A particle in a polyiamond of 15 triangles

▲A ▼B ▲C ▼D ▲E
▼F ▲G ▼H ▲I ▼J
▲K ▼L ▲M ▼N ▲O

These equilateral triangles of side 1 are joined along their common edges. Bound the lowest eigenvalue λ₁ of the continuum −∇² with hard walls. Then enclose the next levels.

Bounds are rounded outwards (lower ones down, upper ones up), and the tabulated levels μ are rounded down. Gaps and ratios come from the printed bounds.

The area is 15√3/4, so Faber–Krahn gives λ₁ ≥ 2.797. Along the three lattice directions, chord lengths ℓ are at most (3, 3, 3) in C, G, H, I, L, M and N; (3, 3, 2) in A, B, D, E, F and J; (3, 3, 1) in K and O. Each chord costs at least π²/ℓ², |∇ψ|² is 2/3 of the three squared derivatives' sum, and no triangle has a smaller Σ1/ℓ² than the first, so λ₁ ≥ (2π²/3)(1/9 + 1/9 + 1/9) ≥ 2.193.

Crouzeix–Raviart functions are linear on each triangle and match only at edge midpoints. Their lowest level μ obeys μu = 16u − 4s, where s sums u over the other edges of an edge's two triangles. By Collatz–Wielandt, the largest s/u for any positive u on the 17 inner edges bounds μ from below:

edge | u | s | s/u ≤
AB | 21 | 23 + 45 = 68 | 3.239
AF | 23 | 21 + 54 = 75 | 3.261
BC | 45 | 21 + 45 + 81 = 147 | 3.267
CD | 45 | 45 + 81 + 21 = 147 | 3.267
CH | 81 | 45 + 45 + 88 + 88 = 266 | 3.284
DE | 21 | 45 + 23 = 68 | 3.239
EJ | 23 | 21 + 54 = 75 | 3.261
FG | 54 | 23 + 88 + 67 = 178 | 3.297
GH | 88 | 81 + 54 + 67 + 88 = 290 | 3.296
GL | 67 | 54 + 88 + 34 + 44 = 220 | 3.284
HI | 88 | 81 + 88 + 54 + 67 = 290 | 3.296
IJ | 54 | 23 + 88 + 67 = 178 | 3.297
IN | 67 | 88 + 54 + 44 + 34 = 220 | 3.284
KL | 34 | 67 + 44 = 111 | 3.265
LM | 44 | 67 + 34 + 44 = 145 | 3.296
MN | 44 | 67 + 44 + 34 = 145 | 3.296
NO | 34 | 67 + 44 = 111 | 3.265

So μ ≥ 16 − 4×89/27 = 76/27, from FG and IJ. Liu's bound 1/λ₁ ≤ 1/μ + (0.1893h)² allows for what such functions miss on triangles of side h. With h = 1 it gives λ₁ ≥ 2.556. From above, take a continuous piecewise linear ψ with these values on the lattice with h = 1/2, where dots lie on the wall:

     ·   ·   ·   ·   ·
   ·   6   9   9   6   ·
 ·   6  13  16  13   6   ·
   ·  10  17  17  10   ·
     ·  11  15  11   ·
   ·   4   8   8   4   ·
 ·   ·   ·   ·   ·   ·   ·

With Σψ² = 2305 and Σψψ′ = 5572 over neighbouring pairs, λ₁ ≤ 32(6915 − 5572)/(6915 + 5572) ≤ 3.442. On finer meshes, the same two methods give:

h | edges | μ | lower | upper | gap/upper | time
1/2 | 79 | 3.093 | 3.009 | 3.439 | 13% | 7 ms
1/4 | 338 | 3.171 | 3.148 | 3.274 | 3.8% | 10 ms
1/8 | 1396 | 3.196 | 3.190 | 3.228 | 1.2% | 30 ms
1/16 | 5672 | 3.2045 | 3.203 | 3.215 | 0.37% | 0.3 s (also bounding λ₂ to λ₉)

The finest mesh also proves λ₂ ≥ ρ = 7.57. For a normalized trial state u of energy Λ < ρ and a field σ with div σ = −Λu, let η² = ∫|σ − ∇u|². Lehmann–Goerisch gives 1/λ₁ ≤ 1/Λ + ρη²/(Λ²(ρ − Λ)).

degree | triangles | η² | lower | upper Λ | gap/upper | time
2 | 60 | 0.0154 | 3.194 | 3.221 | 0.84% | 9 ms
4 | 60 | 0.0024 | 3.2059 | 3.2101 | 0.13% | 10 ms
2 | 108, graded | 0.0039 | 3.2055 | 3.2123 | 0.21% | 10 ms
4 | 156, graded | 1.34×10⁻⁵ | 3.208498 | 3.208522 | 0.00075% | 20 ms

With λ₆ ≥ 15.6 and five trial states of degree 4, the matrix form of the same bound gives:

level | Liu, h = 1/16 | lower | upper | upper over λ₁'s
2 | 7.573 | 7.58963 | 7.58968 | 2.37
3 | 8.143 | 8.16541 | 8.16552 | 2.54
4 | 12.94 | 12.9973 | 12.9981 | 4.05
5 | 14.81 | 14.8655 | 14.8664 | 4.63